Rydberg blockade on a 30-site patch of the square lattice, at detuning Δ = 0

30 atoms sit on a square grid of spacing 1 (dots are empty):
  1  2  3  .  .  4
  .  .  5  6  7  8
  .  9 10 11 12 13
  . 14 15 16 17  .
  . 18 19 20 21 22
  .  . 23 24 25 26
 27 28 29  .  . 30
A radius of 1.6 blockades 75 pairs. No such pair may be doubly excited. In units of half the Rabi frequency, H = −Σ σˣᵢ − Δk on the allowed configurations, where k counts excited atoms and Δ = 0. Bound the lowest energy E₀.

Bounds, including those on Hψ/ψ, ⟨k⟩ and the cliques' levels, are rounded outwards (lower ones down, upper ones up). Widths come from the printed bounds.

Keeping the blockade only inside the cliques {1,2}, {3}, {4}, {5,6,10,11}, {7,8,12,13}, {9}, {14,15,18,19}, {16,17,20,21}, {22,25,26}, {23,24,29}, {27,28}, {30} enlarges the space, which can only lower the energy. Each clique is then a superatom whose drive grows as √size, with lowest level −√4 = −2, −√3 > −1.733, −√2 > −1.415 and −√1 = −1, so E₀ ≥ −4×2 − 2×1.733 − 2×1.415 − 4×1 = −18.296.

Off-diagonal elements are ≤ 0, so E₀ ≥ min Hψ/ψ for any ψ > 0 (Barta). The N(k) configurations with k excitations leave at most F(k) atoms free to be excited. Take ψ = 0.62ᵏ. Then Hψ/ψ (last column) is lowest for an excited set that leaves the most free:
k | N | such a set | its free atoms | F | −k/0.62 − 0.62F ≥
0 | 1 | {} | {1…30} | 30 | −18.6
1 | 30 | {1} | {3…30} | 28 | −18.98
2 | 360 | {1,27} | {3…26,29,30} | 26 | −19.35
3 | 2269 | {1,3,27} | {4,7…26,29,30} | 23 | −19.1
4 | 8276 | {1,3,4,27} | {9…26,29,30} | 20 | −18.86
5 | 18,137 | {1,3,4,13,27} | {9,10,11,14,15,16,18…26,29,30} | 17 | −18.61
6 | 24,097 | {1,4,13,22,27,30} | {3,5,6,9,10,11,14,15,16,18,19,20,23,24,29} | 15 | −18.98
7 | 19,303 | {1,3,4,13,22,27,30} | {9,10,11,14,15,16,18,19,20,23,24,29} | 12 | −18.74
8 | 9195 | {1,3,4,13,22,27,29,30} | {9,10,11,14,15,16,18,19,20} | 9 | −18.49
9 | 2574 | {1,3,4,9,11,13,18,27,29} | {20,21,22,25,26,30} | 6 | −18.24
10 | 421 | {1,3,4,9,11,13,18,20,22,30} | {27,28,29} | 3 | −17.99
11 | 36 | {1,3,4,9,11,13,18,20,22,27,29} | {30} | 1 | −18.37
12 | 1 | {1,3,4,9,11,13,18,20,22,27,29,30} | {} | 0 | −19.36
So this ψ gives E₀ ≥ −19.36. From above, ψ = 0.55ᵏ weights the rows by N×0.3025ᵏ, mostly k = 1 (3.7%), k = 2 (13.5%), k = 3 (25.7%), k = 4 (28.3%), k = 5 (18.8%), k = 6 (7.5%) and k = 7 (1.8%). The unrounded weights give ⟨k⟩ ≥ 3.751, so E₀ ≤ −(2/0.55)⟨k⟩ ≤ −13.64.

Now let ψ be any function of k. Barta gives E₀ ≥ −18.77 if every ratio r(k) = ψ(k+1)/ψ(k) has F(k)r(k) ≤ 18.77 − k/r(k−1). Rounding each down:
  r(0) = 18.77/30 → 0.6256
  r(1) = (18.77 − 1/0.6256)/28 → 0.6132
  r(2) = (18.77 − 2/0.6132)/26 → 0.5964
  r(3) = (18.77 − 3/0.5964)/23 → 0.5973
  r(4) = (18.77 − 4/0.5973)/20 → 0.6036
  r(5) = (18.77 − 5/0.6036)/17 → 0.6168
  r(6) = (18.77 − 6/0.6168)/15 → 0.6028
  r(7) = (18.77 − 7/0.6028)/12 → 0.5964
  r(8) = (18.77 − 8/0.5964)/9 → 0.5951
  r(9) = (18.77 − 9/0.5951)/6 → 0.6077
  r(10) = (18.77 − 10/0.6077)/3 → 0.7715
  r(11) = (18.77 − 11/0.7715)/1 → 4.512
and finally 18.77 − 12/4.512 ≈ 16 ≥ 0. This is a tridiagonal eigenproblem with squared off-diagonals (k+1)F(k) = 30, 56, 78, 92, 100, 102, 105, 96, 81, 60, 33, 12. Rayleigh's upper bound replaces F(k) by its mean (k+1)N(k+1)/N(k), giving 30, 2²×360/30 ≈ 48.0, 3²×2269/360 ≈ 56.7, 4²×8276/2269 ≈ 58.4, 5²×18137/8276 ≈ 54.8, 6²×24097/18137 ≈ 47.8, 7²×19303/24097 ≈ 39.3, 8²×9195/19303 ≈ 30.5, 9²×2574/9195 ≈ 22.7, 10²×421/2574 ≈ 16.4, 11²×36/421 ≈ 10.3, 12²×1/36 ≈ 4.00.

Barta's and Rayleigh's bounds, each optimized separately, with parameters counted after symmetry and widths relative to the 14.3214 that driving provably gains:
  ψ(k), from the two tridiagonal eigenvalues (12 parameters): [−18.7657, −13.6800], 36%
  a factor per excited atom (17 parameters, 0.8 s): [−16.8890, −14.2605], 18%
  × a function of k (28 parameters, 3 s): [−16.0744, −14.2693], 13%
  × a factor per free atom (43 parameters, 6 s): [−14.6642, −14.3172], 2.4%
  × pair factors at distance 2 in the blockade graph (94 parameters, 63 s): [−14.4862, −14.3189], 1.2%
  eigenvector (all 84,700 configurations, 0.4 s): [−14.3215, −14.3214]

Eigenvectors also give E₀ ≥ −13.3056 at Δ = −0.25 and −15.4777 at 0.25. By concavity in Δ, the ground state's ⟨k⟩ lies between 4(14.3214 − 13.3056) = 4.0632 and 4(15.4777 − 14.3214) = 4.6252.